Shifting the density of six strictly correlated dipoles on 11 sites of a square lattice

A finite lattice model has six dipoles, at most one per site. The sites are A (0,0), B (1,0), C (2,0), D (2,1), E (4,0), F (5,0), G (6,0), H (4,1), J (5,1), K (6,1), L (5,2):

  A B C   E F G
      D   H J K
            L

The dipolar pair energy 216/r³ is rounded to w = 216, 76, 27, 19, 8, 7, 5, 3, 3, 2, 2, 2, 1, 1, 1 at squared distances r² = 1, 2, 4, 5, 9, 10, 13, 16, 17, 20, 25, 26, 29, 36, 37. For 0 ≤ x ≤ 0.8 the mean occupations are ρ = A 0.6, B 0.7, C 0.8 − x, D 0.2 + x, E 0.8, F 0.9 − x, G 1 − x, H 0.3, J 0.3, K 0.2 + x, L 0.2 + x. A plan is a mixture of configurations (lists of occupied sites) with these means, and V(x) is the least mean repulsion of any plan.

The pair energies are
    B   C   D  E   F   G   H   J   K   L
A 216  27  19  3   2   1   3   2   1   1
B     216  76  8   3   2   7   3   2   2
C         216 27   8   3  19   7   3   5
D             19   7   3  27   8   3   7
E                216  27 216  76  19  19
F                    216  76 216  76  27
G                         19  76 216  19
H                            216  27  76
J                                216 216
K                                     76

Lower bounds. For a potential u on the sites, let c be the least of repulsion minus summed u over the 462 configurations. Averaging over a plan gives V(x) ≥ c + Σ u_i ρ_i(x), a line of slope u_D + u_K + u_L − u_C − u_F − u_G. Each u below is optimal at the stated x, and a configuration that attains c is in brackets.
1. At x = 0, u = (169, 366, 341, 192, 411, 585, 392, 262, 306, 244, 0) has c = 818 − 2115 = −1297 (ABCFGH) and Σuρ = 2135.3 − 882x, so V ≥ 838.3 − 882x.
2. At x = 0.8, u = (43, 108, 82, 83, 89, 0, 70, 153, 322, 259, 122) has c = 671 − 904 = −233 (ABDEJK) and Σuρ = 543.5 + 312x, so V ≥ 310.5 + 312x.
3. Lines 1 and 2 cross at x ≈ 0.44, where u = (103, 299, 145, 0, 286, 323, 261, 204, 164, 186, 40) has c = 686 − 1260 = −574 (ABCFHK) and Σuρ = 1323.2 − 503x, so V ≥ 749.2 − 503x.
4. Lines 1 and 3 cross at x ≈ 0.24, where u = (79, 276, 251, 104, 313, 398, 286, 213, 207, 195, 0) has c = 686 − 1412 = −726 (ABCFHK) and Σuρ = 1521.8 − 636x, so V ≥ 795.8 − 636x.
5. Lines 2 and 3 cross at x ≈ 0.54, where u = (0, 65, 27, 21, 184, 89, 27, 110, 222, 159, 22) has c = 539 − 519 = 20 (ABDEGJ) and Σuρ = 461.4 + 59x, so V ≥ 481.4 + 59x.
6. Lines 1 and 4 cross at x ≈ 0.17, where u = (110, 307, 282, 135, 344, 527, 317, 213, 305, 226, 0) has c = 686 − 1665 = −979 (ABCFHK) and Σuρ = 1800.6 − 765x, so V ≥ 821.6 − 765x.
7. Lines 3 and 4 cross at x ≈ 0.35, where u = (63, 259, 164, 18, 247, 333, 270, 164, 174, 195, 0) has c = 686 − 1178 = −492 (ABCFHK) and Σuρ = 1261.6 − 554x, so V ≥ 769.6 − 554x.
8. Lines 3 and 5 cross at x ≈ 0.48, where u = (103, 299, 145, 0, 302, 207, 145, 220, 196, 202, 56) has c = 539 − 1045 = −506 (ABDEGJ) and Σuρ = 1136.4 − 239x, so V ≥ 630.4 − 239x.
9. Lines 2 and 5 cross at x ≈ 0.68, where u = (0, 65, 39, 39, 178, 89, 27, 110, 279, 216, 79) has c = 671 − 777 = −106 (ABDEJK) and Σuρ = 509.7 + 179x, so V ≥ 403.7 + 179x.
10. Lines 1 and 6 cross at x ≈ 0.14, where u = (160, 357, 332, 184, 402, 577, 375, 262, 306, 235, 0) has c = 818 − 2063 = −1245 (ABCFGH) and Σuρ = 2081.6 − 865x, so V ≥ 836.6 − 865x.
11. Lines 4 and 7 cross at x ≈ 0.32, where u = (79, 275, 164, 18, 263, 349, 286, 164, 158, 195, 0) has c = 686 − 1226 = −540 (ABCFHK) and Σuρ = 1320.8 − 586x, so V ≥ 780.8 − 586x.
12. Lines 5 and 9 cross at x ≈ 0.65, where u = (0, 65, 27, 27, 178, 89, 27, 110, 222, 159, 22) has c = 539 − 519 = 20 (ABDEGJ) and Σuρ = 457.8 + 65x, so V ≥ 477.8 + 65x.
13. Lines 2 and 9 cross at x ≈ 0.70, where u = (42, 107, 81, 81, 89, 0, 69, 152, 321, 258, 121) has c = 671 − 898 = −227 (ABDEJK) and Σuρ = 539 + 310x, so V ≥ 312 + 310x.

Upper bounds. At both ends, and wherever the highest line changes, a plan attains it:
x = 0: 0.2 BCEFGJ + 0.1 ABCFGH + 0.1 ABDEFG + 0.1 ABDEGJ + 0.1 ACEFGH + 0.1 ACEFGK + 0.1 ACEFGL + 0.1 BCEFGL + 0.1 BCFGHK costs 0.2·1104 + 0.1·818 + 0.1·818 + 0.1·539 + 0.1·863 + 0.1·845 + 0.1·601 + 0.1·798 + 0.1·893 = 838.3.
Lines 1 and 10, x = 1.7/17 = 0.1: 0.2 ABDEGJ + 0.2 ACEFGL + 0.2 BCFGHK + 0.1 ABDEFK + 0.1 ACEFGH + 0.1 BCEFGJ + 0.1 BCEFGL costs 0.2·539 + 0.2·601 + 0.2·893 + 0.1·670 + 0.1·863 + 0.1·1104 + 0.1·798 = 750.1.
Lines 10 and 6, x = 15/100 = 0.15: 0.25 ABDEGJ + 0.2 ACEFGL + 0.2 BCFGHK + 0.15 BCEFGL + 0.1 ACEFHK + 0.05 ABDEFK + 0.05 BDEFGJ costs 0.25·539 + 0.2·601 + 0.2·893 + 0.15·798 + 0.1·723 + 0.05·670 + 0.05·956 = 706.85.
Lines 6 and 4, x = 25.8/129 = 0.2: 0.3 ABDEGJ + 0.2 ACEFGL + 0.2 BCFGHK + 0.1 ACEFHK + 0.1 BCEFGL + 0.1 BDEFKL costs 0.3·539 + 0.2·601 + 0.2·893 + 0.1·723 + 0.1·798 + 0.1·560 = 668.6.
Lines 4 and 11, x = 15/50 = 0.3: 0.3 ABDEGJ + 0.2 BDEFKL + 0.1 ACEFGL + 0.1 ACEFKL + 0.1 ACEGHK + 0.1 BCFGHK + 0.1 BCFGHL costs 0.3·539 + 0.2·560 + 0.1·601 + 0.1·510 + 0.1·611 + 0.1·893 + 0.1·698 = 605.
Lines 11 and 7, x = 11.2/32 = 0.35: 0.3 ABDEGJ + 0.25 BDEFKL + 0.15 BCFGHL + 0.1 ACEFKL + 0.1 ACEGHK + 0.05 ACEGKL + 0.05 ACFGHK costs 0.3·539 + 0.25·560 + 0.15·698 + 0.1·510 + 0.1·611 + 0.05·447 + 0.05·697 = 575.7.
Lines 7 and 3, x = 20.4/51 = 0.4: 0.3 ABDEGJ + 0.3 BDEFKL + 0.1 ACEGHK + 0.1 ACEGKL + 0.1 ACFHKL + 0.1 BCFGHL costs 0.3·539 + 0.3·560 + 0.1·611 + 0.1·447 + 0.1·427 + 0.1·698 = 548.
Lines 3 and 8, x = 118.8/264 = 0.45: 0.3 ABDEGJ + 0.25 BDEFKL + 0.15 ACFHKL + 0.1 BDEGKL + 0.05 ACEGHK + 0.05 ACEGHL + 0.05 ACEGKL + 0.05 BCFHKL costs 0.3·539 + 0.25·560 + 0.15·427 + 0.1·498 + 0.05·611 + 0.05·465 + 0.05·447 + 0.05·623 = 522.85.
Lines 8 and 5, x = 149/298 = 0.5: 0.3 ABDEGJ + 0.2 ACFHKL + 0.2 BDEFKL + 0.2 BDEGKL + 0.1 ACEHKL costs 0.3·539 + 0.2·427 + 0.2·560 + 0.2·498 + 0.1·522 = 510.9.
Lines 5 and 12, x = 3.6/6 = 0.6: 0.2 ACFHKL + 0.2 BDEGKL + 0.1 ABDEGJ + 0.1 ABDEJK + 0.1 ABDEKL + 0.1 ADEHKL + 0.1 BDEFKL + 0.1 BDEGJL costs 0.2·427 + 0.2·498 + 0.1·539 + 0.1·671 + 0.1·471 + 0.1·516 + 0.1·560 + 0.1·561 = 516.8.
Lines 12 and 9, x = 74.1/114 = 0.65: 0.2 BDEGKL + 0.15 ABDEJK + 0.15 ABDEKL + 0.15 ACFHKL + 0.1 ADEHKL + 0.1 BDEGJL + 0.05 ADEGJL + 0.05 BDEFKL + 0.05 BDFHKL costs 0.2·498 + 0.15·671 + 0.15·471 + 0.15·427 + 0.1·516 + 0.1·561 + 0.05·496 + 0.05·560 + 0.05·492 = 520.05.
Lines 9 and 13, x = 91.7/131 = 0.7: 0.2 ABDEKL + 0.2 BDEGKL + 0.1 ABDEJK + 0.1 ACFHKL + 0.1 ADEHKL + 0.1 ADEJKL + 0.1 BDEGJL + 0.1 BDFHKL costs 0.2·471 + 0.2·498 + 0.1·671 + 0.1·427 + 0.1·516 + 0.1·685 + 0.1·561 + 0.1·492 = 529.
Lines 13 and 2, x = 1.5/2 = 0.75: 0.25 ABDEKL + 0.15 ADEJKL + 0.15 BDEGKL + 0.15 BDFHKL + 0.1 ADEHKL + 0.05 ABDEJK + 0.05 ACGHKL + 0.05 BDEGJL + 0.05 BDEJKL costs 0.25·471 + 0.15·685 + 0.15·498 + 0.15·492 + 0.1·516 + 0.05·671 + 0.05·496 + 0.05·561 + 0.05·750 = 544.5.
x = 0.8: 0.3 ABDEKL + 0.2 ADEJKL + 0.1 ADEHKL + 0.1 BDEGKL + 0.1 BDEJKL + 0.1 BDFHKL + 0.1 BDGHKL costs 0.3·471 + 0.2·685 + 0.1·516 + 0.1·498 + 0.1·750 + 0.1·492 + 0.1·562 = 560.1.
Mixing neighbouring plans attains it in between, so V is exact throughout. Its greatest sag below its end-to-end chord is 158.96, and relative to that the largest gap was 49% with 2 lines, 22% with 3 or 4, 4.4% with 5 to 7, 2.1% with 8, 0.61% with 9 or 10, 0.18% with 11 and 0.062% with 12.

At a kink two potentials are optimal, so their difference stops a combination of counts n from fluctuating:
x | slope | in every optimal plan
0.1 | −882 → −865 | 9n(HJL) + n(DF) − 8n(G) = 2, and also n(DFG) = 2
0.15 | −865 → −765 | 50n(L) + 49n(J) + 41n(K) + n(DH) − 8n(EG) = 34, and also n(DHL) = 1
0.2 | −765 → −636 | 31n(HL) − 67n(J) − 98n(F) = −67, and also n(FJ) = 1
0.3 | −636 → −586 | 87n(C) + 86n(D) + 50n(E) + 49n(FHJ) + n(B) = 186, and also n(BCE) = 2
0.35 | −586 → −554 | 2n(J) + n(CDHKL) = 3
0.4 | −554 → −503 | 59n(C) + 58n(D) + 50n(FJ) + 49n(GK) + n(E) = 158, and also n(CEFJ) = 2
0.45 | −503 → −239 | 8n(J) + 4n(EHKL) − 29n(FG) = −17, and also n(FG) = 1
0.5 | −239 → 59 | 144n(J) + 139n(D) + 84n(L) + 75n(K) + 15n(A) + 8n(H) − 116n(B) = 182, and also n(BC) = 1
0.6 | 59 → 65 | n(D) − n(E) = 0
0.65 | 65 → 179 | 19n(JKL) + 4n(CD) = 42
0.7 | 179 → 310 | n(EF) = 1
0.75 | 310 → 312 | n(D) − n(EF) = 0
For any bias b between −239 and 59, V(x) − bx is least at x = 0.5.